From DQG towards DQG+T1+T2, one inequality at a time: CSC⁻ with C1–S at 2.3 Å, (9e, 8o)

The model geometry is linear, with these bond lengths in Å: each C–S 1.61. From there C1–S is set to 2.3 Å, the pieces moving rigidly. H is the Coulomb Hamiltonian of 9 electrons in the 8 natural orbitals of a ²B₂ CASSCF/def2-SVP solution, with 10 inner orbitals (6 a₁, 2 b₁, 2 b₂) kept full. This finite model is defined by its integrals in double precision, and its lower bounds say nothing about the continuum.

Orbitals (C2v labels; main atomic weights):
1 (a₁): σ(C–S); S 3p 51%, S 3s 14%, C2 2s 14%
2 (a₁): mixed σ; C1 2s 72%, C2 2s 19%
3 (a₁): nonbonding σ; C2 2s 39%, C2 2p 35%
4 (b₁): nonbonding π; C1 2p 55%, C2 2p 39%
5 (b₂): C1 2pπ
6 (b₁): π*(C–S); C1 2p 41%, C2 2p 41%
7 (a₁): σ*(C1–S); C1 2p 84%
8 (b₂): π*(C2–S); C2 2p 75%, S 3p 19%

The determinant Φ with occupations |22221000⟩ and unpaired spins up lies at −472.6803 hartree. E is H's lowest doublet eigenvalue, in millihartree (mEh) from there, and −E will be called the correlation energy. Starting from the DQG lower bound, how much does each short violated inequality of type T1 or T2 buy?

Energy bounds are rounded outwards (lower ones down, upper ones up). The gaps and percentages that follow come from the printed numbers.

⟨H⟩ is linear in the one- and two-electron density matrices (the moments), so its minimum under conditions that every state obeys is a lower bound, here certified in interval arithmetic. The minimizing moments are called the optimum. With annihilators a, occupations n = a†a and their total N, ⟨B†B⟩ ≥ 0 for any linear combination B of monomials aa (D), a†a† (Q) or a†a (G). For aaa (T1) or a†aa (T2), the three-electron terms cancel in ⟨B†B + BB†⟩ ≥ 0. With S_z = S = 1/2, the sum rules are ⟨X(N↑ − 5)⟩ = ⟨X(N↓ − 4)⟩ = ⟨XS₊⟩ = 0 for X = 1 or a†a.

Full CI (588 ²B₂ functions) gives a state Ψ with the leading weights |22221000⟩ 0.666, |22201200⟩ 0.174, |22211100⟩ 0.105, |22021002⟩ 0.0062, |20221020⟩ 0.0060, |22111110⟩ 0.0051 and occupations 1.989, 1.965, 1.956, 1.511, 0.994, 0.491, 0.052, 0.042. Ψ proves E ≤ −146.054 and is numerically exact, so a lower bound's gap to that is its own slack. DQG gives E ≥ −165.28, a gap of 13% of the correlation energy, and DQG+T1+T2 gives E ≥ −147.701 (1.1%, in 6.6 s). Each step below finds a few monomials that expose a violation in the last optimum, imposes the condition on all their combinations (a small block of its matrix), and minimizes again. Progress is given as a share of the way from DQG to DQG+T1+T2. Moments are uncertified, and those of the DQG optimum include the occupations 1.976, 1.942, 1.913, 1.515, 1.015, 0.459, 0.104, 0.076.

Step 1. The optimum violates T2 on orbitals 4 [nonbonding π], 5 [C1 2pπ] and 6 [π*(C–S)]. For B = a†₅↓a₆↑a₄↑ (braces are anticommutators), {B†, B} = n₄↑(1−n₅↓)n₆↑ + (1−n₄↑)n₅↓(1−n₆↑) = n₅↓ − n₄↑n₅↓ + n₄↑n₆↑ − n₅↓n₆↑ has the mean 0.002 in Ψ, but −0.010 in that optimum. Then E ≥ −165.19, up by 0.09, and 0.5% of the way.

Step 2. The optimum violates T2 on orbitals 5 [C1 2pπ] and 8 [π*(C2–S)]. For B = a†₈↑a₈↓a₅↓, {B†, B} = n₅↓(1−n₈↑)n₈↓ + (1−n₅↓)n₈↑(1−n₈↓) = n₈↑ − n₅↓n₈↑ + n₅↓n₈↓ − n₈↑n₈↓ has the mean 0.007 in Ψ, but −0.006 in that optimum. Then E ≥ −165.17, up by 0.02, and 0.6% of the way.

Step 3. The optimum violates T1 on orbitals 4 [nonbonding π] and 6 [π*(C–S)]. For B = a₆↑a₄↓a₄↑, {B†, B} = n₄↑n₄↓n₆↑ + (1−n₄↑)(1−n₄↓)(1−n₆↑) = 1 − n₄↑ − n₄↓ − n₆↑ + n₄↑n₄↓ + n₄↑n₆↑ + n₄↓n₆↑ has the mean 0.001 in Ψ, but −0.005 in that optimum. Then E ≥ −165.14, up by 0.03, and 0.8% of the way.

Step 4. The optimum violates T2 on orbitals 3 [nonbonding σ], 5 [C1 2pπ], 7 [σ*(C1–S)] and 8 [π*(C2–S)]. Take B₁ = a†₇↑a₈↑a₅↓ and B₂ = a†₃↑a₅↓a₅↑.
rounded mean of | Ψ | after step 3
{B₁†, B₁} = n₅↓(1−n₇↑)n₈↑ + (1−n₅↓)n₇↑(1−n₈↑) = n₇↑ − n₅↓n₇↑ + n₅↓n₈↑ − n₇↑n₈↑ | 0.025 | 0.043
{B₂†, B₂} = (1−n₃↑)n₅↑n₅↓ + n₃↑(1−n₅↑)(1−n₅↓) | 0.006 | −0.001
{B₁†, B₂} = −[n₅↓ + (1−n₅↓)]a†₃↑a†₈↑a₇↑a₅↑ = −a†₃↑a†₈↑a₇↑a₅↑ | 0.004 | 0.014
The last column's −0.001 for B₂ is already impossible, and the cross term makes it worse. For B = B₁ − 2B₂, ⟨B†B + BB†⟩ = 0.043 − 4×0.001 − 4×0.014 = −0.017, against 0.033 in Ψ. Then E ≥ −165.13, up by 0.01, and 0.9% of the way.

Step 5. The optimum violates T1 on orbitals 2 [mixed σ], 3 [nonbonding σ], 5 [C1 2pπ] and 7 [σ*(C1–S)]. Take B₁ = a₇↑a₅↓a₃↑ and B₂ = a₇↑a₅↓a₂↑.
rounded mean of | Ψ | after step 4
{B₁†, B₁} = n₃↑n₅↓n₇↑ + (1−n₃↑)(1−n₅↓)(1−n₇↑) = 1 − n₃↑ − n₅↓ − n₇↑ + n₃↑n₅↓ + n₃↑n₇↑ + n₅↓n₇↑ | 0.0140 | 0.0158
{B₂†, B₂} = n₂↑n₅↓n₇↑ + (1−n₂↑)(1−n₅↓)(1−n₇↑) | 0.0061 | 0.0029
{B₁†, B₂} = [n₅↓n₇↑ − (1−n₅↓)(1−n₇↑)]a†₃↑a₂↑ = −(1 − n₅↓ − n₇↑)a†₃↑a₂↑ | −0.0068 | −0.0133
In the last column the cross term's size exceeds the Cauchy–Schwarz limit √(0.0158×0.0029) = 0.0068. For B = B₁ + B₂, ⟨B†B + BB†⟩ = 0.0158 + 0.0029 − 2×0.0133 = −0.0079, against 0.0065 in Ψ. Then E ≥ −165.10, up by 0.03, and 1.0% of the way.

Step 6. The optimum violates T2 on orbitals 5 [C1 2pπ], 6 [π*(C–S)] and 8 [π*(C2–S)]. Take B₁ = a†₆↑a₈↓a₆↓ and B₂ = a†₈↑a₈↓a₅↓.
rounded mean of | Ψ | after step 5
{B₁†, B₁} = (1−n₆↑)n₆↓n₈↓ + n₆↑(1−n₆↓)(1−n₈↓) = n₆↑ − n₆↑n₆↓ − n₆↑n₈↓ + n₆↓n₈↓ | 0.095 | 0.096
{B₂†, B₂} = n₅↓(1−n₈↑)n₈↓ + (1−n₅↓)n₈↑(1−n₈↓) | 0.007 | 0.000
{B₁†, B₂} = −[n₈↓ + (1−n₈↓)]a†₆↓a†₈↑a₆↑a₅↓ = −a†₆↓a†₈↑a₆↑a₅↓ | −0.012 | −0.023
In the last column B₂ has a mean square of about zero, which by Cauchy–Schwarz leaves no room for such a cross term. For B = B₁ + 3B₂, ⟨B†B + BB†⟩ = 0.096 + 9×0.000 − 6×0.023 = −0.042, against 0.086 in Ψ. Then E ≥ −165.06, up by 0.04, and 1.3% of the way.

Step 7. The optimum violates T1 on orbitals 2 [mixed σ], 3 [nonbonding σ], 6 [π*(C–S)] and 8 [π*(C2–S)]. Take B₁ = a₈↑a₆↑a₂↓ and B₂ = a₈↑a₆↑a₃↓.
rounded mean of | Ψ | after step 6
{B₁†, B₁} = n₂↓n₆↑n₈↑ + (1−n₂↓)(1−n₆↑)(1−n₈↑) = 1 − n₂↓ − n₆↑ − n₈↑ + n₂↓n₆↑ + n₂↓n₈↑ + n₆↑n₈↑ | 0.015 | 0.015
{B₂†, B₂} = n₃↓n₆↑n₈↑ + (1−n₃↓)(1−n₆↑)(1−n₈↑) | 0.008 | 0.003
{B₁†, B₂} = [n₆↑n₈↑ − (1−n₆↑)(1−n₈↑)]a†₂↓a₃↓ = −(1 − n₆↑ − n₈↑)a†₂↓a₃↓ | 0.007 | 0.013
In the last column the cross term's size exceeds the Cauchy–Schwarz limit √(0.015×0.003) = 0.007. For B = B₁ − B₂, ⟨B†B + BB†⟩ = 0.015 + 0.003 − 2×0.013 = −0.008, against 0.009 in Ψ. Then E ≥ −165.03, up by 0.03, and 1.4% of the way.

Step 8. The optimum violates T2 on orbitals 2 [mixed σ], 3 [nonbonding σ], 4 [nonbonding π], 6 [π*(C–S)], 7 [σ*(C1–S)] and 8 [π*(C2–S)]. Take B₁ = a†₆↑a₈↓a₇↑, B₂ = a†₄↑a₈↓a₂↑ and B₃ = a†₄↑a₈↓a₃↑.
rounded mean of | Ψ | after step 7
{B₁†, B₁} = (1−n₆↑)n₇↑n₈↓ + n₆↑(1−n₇↑)(1−n₈↓) = n₆↑ − n₆↑n₇↑ − n₆↑n₈↓ + n₇↑n₈↓ | 0.268 | 0.243
{B₂†, B₂} = n₂↑(1−n₄↑)n₈↓ + (1−n₂↑)n₄↑(1−n₈↓) | 0.013 | 0.018
{B₃†, B₃} = n₃↑(1−n₄↑)n₈↓ + (1−n₃↑)n₄↑(1−n₈↓) | 0.008 | 0.010
{B₁†, B₂} = [n₈↓ + (1−n₈↓)]a†₄↑a†₇↑a₆↑a₂↑ = a†₄↑a†₇↑a₆↑a₂↑ | −0.002 | −0.014
{B₁†, B₃} = [n₈↓ + (1−n₈↓)]a†₄↑a†₇↑a₆↑a₃↑ = a†₄↑a†₇↑a₆↑a₃↑ | 0.021 | 0.056
{B₂†, B₃} = [(1−n₄↑)n₈↓ − n₄↑(1−n₈↓)]a†₂↑a₃↑ = −(n₄↑ − n₈↓)a†₂↑a₃↑ | 0.006 | 0.010
For B = B₁ + B₂ − 3B₃, the last column gives ⟨B†B + BB†⟩ = 0.243 + 0.018 + 9×0.010 − 2×0.014 − 6×0.056 − 6×0.010 = −0.073, against 0.187 in Ψ. Then E ≥ −164.97, up by 0.06, and 1.8% of the way.

Some later steps, taken in the same way:
step | type | the block's lowest eigenvalue | E ≥ | of the way | gap over −E
10 | T2 | −0.0041 | −164.95 | 1.9% | 13%
15 | T2 | −0.0034 | −164.85 | 2.4% | 13%
20 | T2 | −0.0023 | −164.74 | 3.1% | 13%
30 | T1 | −0.0036 | −164.50 | 4.4% | 13%
40 | T2 | −0.0040 | −164.32 | 5.5% | 13%

At step 10, withdrawing the block of step 1, 2, 3, 4, 5, 6, 7 or 8 would cost 0.02, under 0.01, 0.01, under 0.01, 0.02, 0.05, 0.02 or 0.06 mEh. After step 40, the whole matrices still have an eigenvalue of −0.019 in T1 and −0.032 in T2.